Spin-polarized electrons in a Landau level at ν = 5/11 with V₁ and V₃ repulsion: bounds in the thermodynamic limit

Spin-polarized electrons are restricted to a Landau level of the infinite plane, at filling ν = 5/11. Pairs of relative angular momentum m have the energies V₁ = 1 and V₃ = 0.1, and the others none. The magnetic length is 1. Bound e, the least energy per particle of a translation-invariant state.

Bounds are rounded outwards (lower ones down, upper ones up). Gaps come from the printed numbers.

Uniform Hartree–Fock has e₀ = 2ν Σ V_m = 1. Fourier components b_G of the local filling add Σ b_G² U(G)/(2ν), where U = 4 Σ V_m L_m(G²) exp(−G²/2) = (22/5 − (26/5) G² + (3/5) G⁴ − (1/15) G⁶) exp(−G²/2). These periodic states (the crystals are triangular), averaged over translations, bound e from above. Each shows its first shells with |b_G| > 0.002, with U at the unrounded G, and r collects the other shells and the rounding.
Stripes of wave number 1.65, G ≈ 1.65, 3.30, 4.95: e₀ + (11/10)·[2·0.315²·(−1.706) + 2·0.045²·(−0.290) + 2·0.097²·(−0.004) + r] ≤ 0.627, with r ≈ −0.0001.
Electron crystal, G ≈ 1.82, 3.15, 3.63: e₀ + (11/10)·[6·0.198²·(−1.656) + 6·0.044²·(−0.376) + 6·0.008²·(−0.154) + r] ≤ 0.567, with r ≈ −0.0003.
Two-electron bubbles, G ≈ 1.28, 2.22, 2.57: e₀ + (11/10)·[6·0.177²·(−1.246) + 6·0.031²·(−1.240) + 6·0.057²·(−0.847) + r] ≤ 0.709, with r ≈ −0.007.
Three-electron bubbles, G ≈ 1.05, 1.82, 2.10: e₀ + (11/10)·[6·0.173²·(−0.392) + 6·0.039²·(−1.656) + 6·0.060²·(−1.391) + r] ≤ 0.866, with r ≈ −0.007.

The pair projector on m has the Fourier transform 4π L_m(q²) exp(−q²/2), with Laguerre's L_m. A positive-definite interaction costs at least its Hartree energy less its self-energy, which for that projector is ν − (−1)^m per particle. Pairs with even m don't occur, so their energies can be changed freely, and the others can be lowered. So use any pair energies w_m with w_m ≤ V_m for odd m and P(x) = Σ w_m L_m(x) ≥ 0 for x = q² ≥ 0. Then e ≥ −(6/11) Σ_even w_m + (16/11) Σ_odd w_m.
With w₀, …, w₄ = 0.921, 0.478, 0.245, 0.1, 0.05, Σ w_m L_m(x) = 1.794 − 1.468 x + 0.845 x²/2! − 0.3 x³/3! + 0.05 x⁴/4!. An exact root count shows P ≥ 0, with local minima of 9.4×10⁻⁵ at q ≈ 1.85 and 0.010 at q ≈ 2.92. So e ≥ (−6/11)·1.216 + (16/11)·0.578 ≥ 0.177.

The table gives the best such bound, with w_m to six places, as more m are used. It also describes the dual optimum (uncertified): the rings where P = 0, which carry all its structure factor, and its pairs per particle in each channel, which would be 10/11 without correlations.
m ≤ | e ≥ | gap | first rings, q | pairs, m = 1, 3, … | time
0 | 0.000 | 131% | – | – | 7 ms
2 | 0.000 | 131% | – | – | 0.2 s
4 | 0.177 | 90% | 1.85, 2.93 | 0, 1.78 | 0.3 s
6 | 0.177 | 90% | 1.85, 2.93 | 0, 1.78, 2.02 | 0.3 s
8 | 0.180 | 89% | 1.84, 2.86 | 0, 1.81, 1.68, 0 | 0.5 s
12 | 0.186 | 88% | 1.83, 2.64, 3.38 | 0, 1.86, 1.42, 0 | 0.4 s
20 | 0.186 | 88% | 1.82, 2.62, 3.30 | 0, 1.87, 1.41, 0 | 0.7 s
32 | 0.187 | 88% | 1.82, 2.46, 2.86 | 0, 1.87, 1.39, 0 | 0.7 s
So 0.187 ≤ e ≤ 0.567, with the lower bound from the row m ≤ 32, whose own certificate isn't printed. Gaps are shares of e₀ − 0.567 = 0.433, and include the trial state's error.

Other fillings, with m ≤ 20:
ν | e ≥ | e ≤ | best state tried
1/6 | 0.000 | 0 | Laughlin 1/5 with quasiholes
1/4 | 0.000 | 0.058 | electron crystal
1/3 | 0.019 | 0.212 | electron crystal
2/5 | 0.102 | 0.394 | electron crystal
1/2 | 0.315 | 0.718 | electron crystal